The inverse-distance sum at S′ in S₃ from density matrices under an energy cap

S₃ lies in the yz plane, with z pointing from S along the bisector of its two equal bonds. It has S–S′ = 1.95 Å and ∠S′SS′ = 118°. Ĥ is the Coulomb Hamiltonian of 10 electrons (38 more are frozen) in 8 orbitals: 10a₁² 3b₁² 8b₂² 11a₁² 2a₂² of Hartree–Fock (RHF) in cc-pVDZ, and the 3 virtual combinations closest to the STO-3G space. Its rounded integrals define a finite-basis problem, not the continuum one. Energies are in mEh, with totals counted from E(RHF) = −1192.537 Eh. The Fock levels are 10a₁ −551 (56% on S), 3b₁ −522 (60% on S), 8b₂ −384 (100% on S′), 11a₁ −381 (86% on S′), 2a₂ −357 (100% on S′), 4b₁ −6 (60% on S′), 12a₁ 220 (63% on S′) and 9b₂ 302 (52% on S′). Percentages are uncertified weights of orbitals on sets of like atoms and, below, of vectors in excitations i → a of the RHF determinant (only the largest are listed).

ψ is the lowest of 318 ¹A₁ states (in C₂v), and A is the inverse-distance sum at S′, Σ1/r over the active electrons, with r measured from the S′ nucleus, averaged over the 2 such atoms (in a₀⁻¹). Operators are projected on these states. Enclose ⟨A⟩ in ψ by semidefinite programs over the 319 elements of the one- and two-electron density matrices, given the electron number N, the spin S and an upper bound U on the energy. Bounds are rounded outwards. Widths are taken from the printed bounds; other table entries, intermediate steps and diagnostics use unrounded values.

The one-electron matrix of A has the rounded eigenvalues 0.2576, 0.2759, 0.3896, 0.3943, 0.3984, 0.4073, 0.4414, 0.4655. Filling the unrounded ones from either end with 5 pairs gives A₋ = 3.431 ≤ A ≤ A₊ = 4.214. Shell by shell, RHF gives 2×0.3233 (10a₁) + 2×0.3111 (3b₁) + 2×0.4051 (8b₂) + 2×0.3751 (11a₁) + 2×0.3896 (2a₂) ≈ 3.608. Every state has ⟨O†O⟩ ≥ 0 for O ~ aa (D), a†a† (Q) and a†a (G), and ⟨O†O + OO†⟩ ≥ 0 for aaa (T1) and a†aa (T2). For O ~ a†a that keep its spin and spatial symmetry, the eigenstate ψ also obeys 5 Brillouin equations ⟨[Ĥ, O]⟩ = 0 (B) and, being the lowest, stability, ⟨[O†, [Ĥ, O]]⟩ ≥ 0 (St). So ⟨A⟩ lies between the extremes of A over all density matrices that pass these tests and have ⟨Ĥ⟩ ≤ U; no gap is needed. With U = −61.36, from full CI, verified dual solutions give these intervals, whose widths are in units of 0.00271, the distance from RHF's 3.60837 to the uncertified true 3.61108:
conditions | largest block | seconds | energy ≥ | ⟨A⟩ | width
D and occupations ≤ 2 | 13 | 0.17 | −3704 | [3.431, 4.214] | 290
DQ | 13 | 0.28 | −458 | [3.477, 3.837] | 130
DQG | 18 | 0.52 | −69.4 | [3.579, 3.648] | 25
DQG + B | 18 | 0.47 | −69.4 | [3.602, 3.626] | 8.9
DQG + T1 + T2 | 132 | 18 | −61.90 | [3.602, 3.621] | 7.0
DQG + T1 + T2 + B | 132 | 16 | −61.90 | [3.6085, 3.6144] | 2.2

B removes 65% of the DQG width. It cannot raise the energy bound, since the relaxed set is closed under orbital rotations. T1 and T2 take the distance from that bound to U from 8.04 to 0.54, for which a square-root law predicts a width of 0.069×√(0.54/8.04) ≈ 0.018; it is 0.019. Keeping occupations between 0 and 2, DQG + B gives [3.602, 3.628] without D, [3.599, 3.647] without Q and [3.549, 3.807] without G.

On states of this N and S, with the squares O†O sorted by O's spin, the DQG certificates read, with rounded multipliers, A − 3.579 ⪰ 0.00199(U − Ĥ) + squares, whose mean in ψ includes 72% from singlet G, 11% from triplet G and 9.6% from singlet Q; and 3.648 − A ⪰ 0.00220(U − Ĥ) + squares, whose mean in ψ includes 67% from singlet G, 11% from singlet Q and 11% from triplet G. DQG's extreme one-electron density matrices (uncertified) differ most in:
element | of A | at the minimum | in ψ | at the maximum
3b₁–4b₁ | 0.0835 | −0.209 | −0.085 | 0.037
11a₁–12a₁ | 0.0285 | 0.044 | 0.103 | 0.174
10a₁–12a₁ | 0.0611 | −0.025 | 0.036 | 0.096
12a₁ | 0.4373 | 0.028 | 0.035 | 0.060
The minimum has |⟨[Ĥ, O]⟩| = 130 for the rotation of 3b₁ into 4b₁, and a violated doublet T2 condition, led by a†(12a₁) a(9b₂) a(11a₁). The maximum has |⟨[Ĥ, O]⟩| = 140 for the rotation of 3b₁ into 4b₁, and a violated doublet T2 condition, led by a†(9b₂) a(12a₁) a(4b₁).

Looser caps give these intervals, beside the extremes over genuine states under the same cap:
cap U | all ¹A₁ states (uncertified) | DQG | DQG + B | DQG + B + St
none | – | [3.431, 4.214] | [3.563, 4.173] | [3.587, 3.954]
0 (RHF) | [3.525, 3.712] | [3.522, 3.719] | [3.589, 3.662] | [3.590, 3.662]
−56.5 (CISD) | [3.585, 3.638] | [3.571, 3.657] | [3.600, 3.630] | [3.600, 3.630]
−61.36 (full CI) | [3.6101, 3.6121] | [3.579, 3.648] | [3.602, 3.626] | [3.602, 3.626]

Under the RHF and CISD caps, DQG + B gives a narrower interval than perfect knowledge of which density matrices belong to states would. With no cap, B and St leave 47% of DQG's interval, and B alone 78%. The RHF value, 3.60837, is first excluded by DQG + T1 + T2 + B, and that proves that correlation in this space raises ⟨A⟩ by 0.0001 to 0.0061 a₀⁻¹.